Pairing of 22 active neutrons in the orbits above ⁴⁰Ca: quasi-spin bounds

Above a frozen core, the model keeps five levels (f7/2, p3/2, p1/2, f5/2, g9/2) at ε = 0, 2.1, 4, 6.5, 8.5 MeV, with room for Ω = 4, 2, 1, 3, 5 time-reversed pairs. All 22 neutrons are paired (seniority 0). With p_j pairs in level j, and S₊ = Σ S_j₊ creating a pair in any state,
H = 4.2 p₂ + 8 p₃ + 13 p₄ + 17 p₅ − G S₊S₋, G = 3 MeV.
Bound the lowest energy E in this sector.

Bounds are rounded outwards (lower ones down, upper ones up), and the terms that go into them to the safe side. Gaps come from the printed numbers, unless stated otherwise.

The levels are quasi-spins 2, 1, 1/2, 3/2, 5/2, with S_j₊S_j₋ = p_j(Ω_j − p_j + 1). The Fermi sea p = (4, 2, 1, 3, 1) gives E ≤ 72.4 − 3·(4·1 + 2·1 + 1·1 + 3·1 + 1·5) = 27.4. The total quasi-spin is ≤ 15/2, so its Casimir gives S₊S₋ ≤ 11·5 = 55 and E ≥ 72.4 − 3·55 = −92.6. The state φ that attains 55 fills each level to 11/15, and has energy (11/15)·140.4 − 165 ≤ −62.0.

Cauchy–Schwarz. Here the hole ordering S₊S₋ = S₋S₊ + 7 does better. With weights w = 0.256, 0.14, 0.077, 0.226, 0.301 of sum 1, S₋S₊ ≤ Σ S_j₋S_j₊/w_j, so H ≥ Σ f_j(p_j) − 21 with convex f_j:
f₁ = −(3/0.256)(p + 1)(4 − p), increments −23.4, 0, 23.4, 46.9
f₂ = 4.2 p − (3/0.14)(p + 1)(2 − p), increments 4.2, 47.1
f₃ = 8 p − (3/0.077)(p + 1)(1 − p), increments 47.0
f₄ = 13 p − (3/0.226)(p + 1)(3 − p), increments −0.3, 26.3, 52.8
f₅ = 17 p − (3/0.301)(p + 1)(5 − p), increments −12.9, 7.0, 27.0, 46.9, 66.8
The 11 smallest increments end at 46.9 (next: 47.0) and give p = (4, 1, 0, 2, 4), so E ≥ 0 − 38.66 − 38.97 − 13.83 + 18.16 − 21 ≥ −94.3.

Pair vibrations (RPA). Close the lowest four levels, with ten pairs and energy 55.4. Let b = S_j₋/√Ω_j above and S_j₊/√Ω_j below. Then b†b is at most the number of excitations and [b, b†] ≤ 1, so Bogoliubov's sum of squares for true bosons, if stable, still bounds H from below. Give the bosons the coupling 0.21, and bound the other 2.79 of G by the Casimir. The modes solve
4/z + 2/(z − 4.2) + 1/(z − 8) + 3/(z − 13) + 5/(17 − z) = 1/0.21.
At z = 15.23 the left side is at most 0.263 + 0.182 + 0.139 + 1.346 + 2.825 < 1/0.21, so this chemical potential is stable, and the roots below that are ≤ 0.74, 4.69, 8.27 and 14.34. Their shifts from the closed levels give the zero-point energy, and the extra pair counts at the chemical potential, so E ≥ 55.4 + 15.23 − (0.74 − 0) − (4.69 − 4.2) − (8.27 − 8) − (14.34 − 13) − 2.79·55 ≥ −85.7.

Two-level pieces. Write H as a sum of four pieces, each with one step of the spectrum and a share of G, so that E is at least the sum of their minima. With q pairs above level k, a piece is tridiagonal in q, for two quasi-spins that Perron–Frobenius makes maximal.
k | piece | quasi-spins | q | lowest ≥
1 | 4.2 q − 0.63 S₊S₋ | 2, 11/2 | 7 to 11 | −1.79
2 | 3.8 q − 0.69 S₊S₋ | 3, 9/2 | 5 to 9 | −13.88
3 | 5 q − 0.93 S₊S₋ | 7/2, 4 | 4 to 8 | −23.19
4 | 4 q − 0.75 S₊S₋ | 5, 5/2 | 1 to 5 | −27.64
Piece 1 has diagonal (4.83, 9.66, 17.01, 26.88, 39.27) and off-diagonal −0.63·(√128, √162, √120, √44). Shifted by 1.79, its pivots are 6.62, 3.78, 1.77, 1.78, 31 > 0.
Piece 2 has diagonal (−2.39, −0.66, 3.83, 11.08, 21.09) and off-diagonal −0.69·(12, √210, √192, √108). Shifted by 13.88, its pivots are 11.5, 7.25, 3.93, 1.67, 4.3 > 0.
Piece 3 has diagonal (−5.11, −4.76, −0.69, 7.1, 18.61) and off-diagonal −0.93·(√140, √216, √210, √128). Shifted by 23.19, its pivots are 18.1, 11.7, 6.58, 2.68, 0.42 > 0.
Summing all four, E ≥ −66.50.

Barta. No off-diagonal element of H is positive, so E is at least the least local energy Hψ/ψ of any ψ > 0. With the amplitude Π x_j^p_j on each placement of the 11 pairs, Hψ/ψ = Σ 2ε_j p_j − G[11 + (Σ p_j/x_j)(Σ (Ω_j − p_j) x_j)]. For x = 1, 0.925, 0.856, 0.766, 0.693, the five lowest of the 49 fillings p and the highest are
(4, 2, 0, 0, 5): 93.4 − 3·(11 + 13.3772·3.154) ≥ −66.18
(4, 2, 1, 0, 4): 84.4 − 3·(11 + 13.1024·2.991) ≥ −66.17
(2, 0, 1, 3, 5): 132 − 3·(11 + 14.2997·3.85) ≥ −66.17
(0, 2, 1, 3, 5): 140.4 − 3·(11 + 14.4619·4) ≥ −66.15
(1, 1, 1, 3, 5): 136.2 − 3·(11 + 14.3808·3.925) ≥ −66.14
(2, 2, 1, 3, 3): 106.4 − 3·(11 + 13.5759·3.386) ≥ −64.51
So E ≥ −66.18.

The projected BCS state (S₁₊ + 0.92 S₂₊ + 0.85 S₃₊ + 0.76 S₄₊ + 0.69 S₅₊)¹¹|0⟩/11! has a squared norm of about 19.1, the t¹¹ coefficient of (1 + t)⁴ (1 + 0.8464 t)² (1 + 0.7225 t) (1 + 0.5776 t)³ (1 + 0.4761 t)⁵. It has ⟨p⟩ ≈ 3.25, 1.57, 0.754, 2.12, 3.31 and, from unrounded values, Σ 2ε_j⟨p_j⟩ ≤ 96.4258 and ⟨S₊S₋⟩ ≥ 53.9367, so E ≤ 96.4258 − 3·53.9367 ≤ −65.384. Barta's least and greatest local energies Hψ/ψ for a converged ψ > 0 (49 components, 20 ms) give −65.386 ≤ E ≤ −65.385, with ⟨p⟩ ≈ 3.25, 1.57, 0.754, 2.12, 3.31. That upper bound is a gain of 92.785 MeV on the sea, of which this projected state misses 0.0011%.

The column G = 3 gives the gap from each lower bound above to −65.385, as a share of that gain. The other two use their own gains, and retuned, unrounded bounds.
method | G = 0.75 | G = 3 | G = 12 | time
Casimir | 172% | 29% | 6.6% | <1 ms
Cauchy–Schwarz | 37% | 31% | 29% | 60 ms
bosons | 96% | 22% | 5.0% | 0.1 s
two-level pieces | 24% | 1.2% | 0.063% | 50 ms
Barta | 13% | 0.86% | 0.048% | 30 ms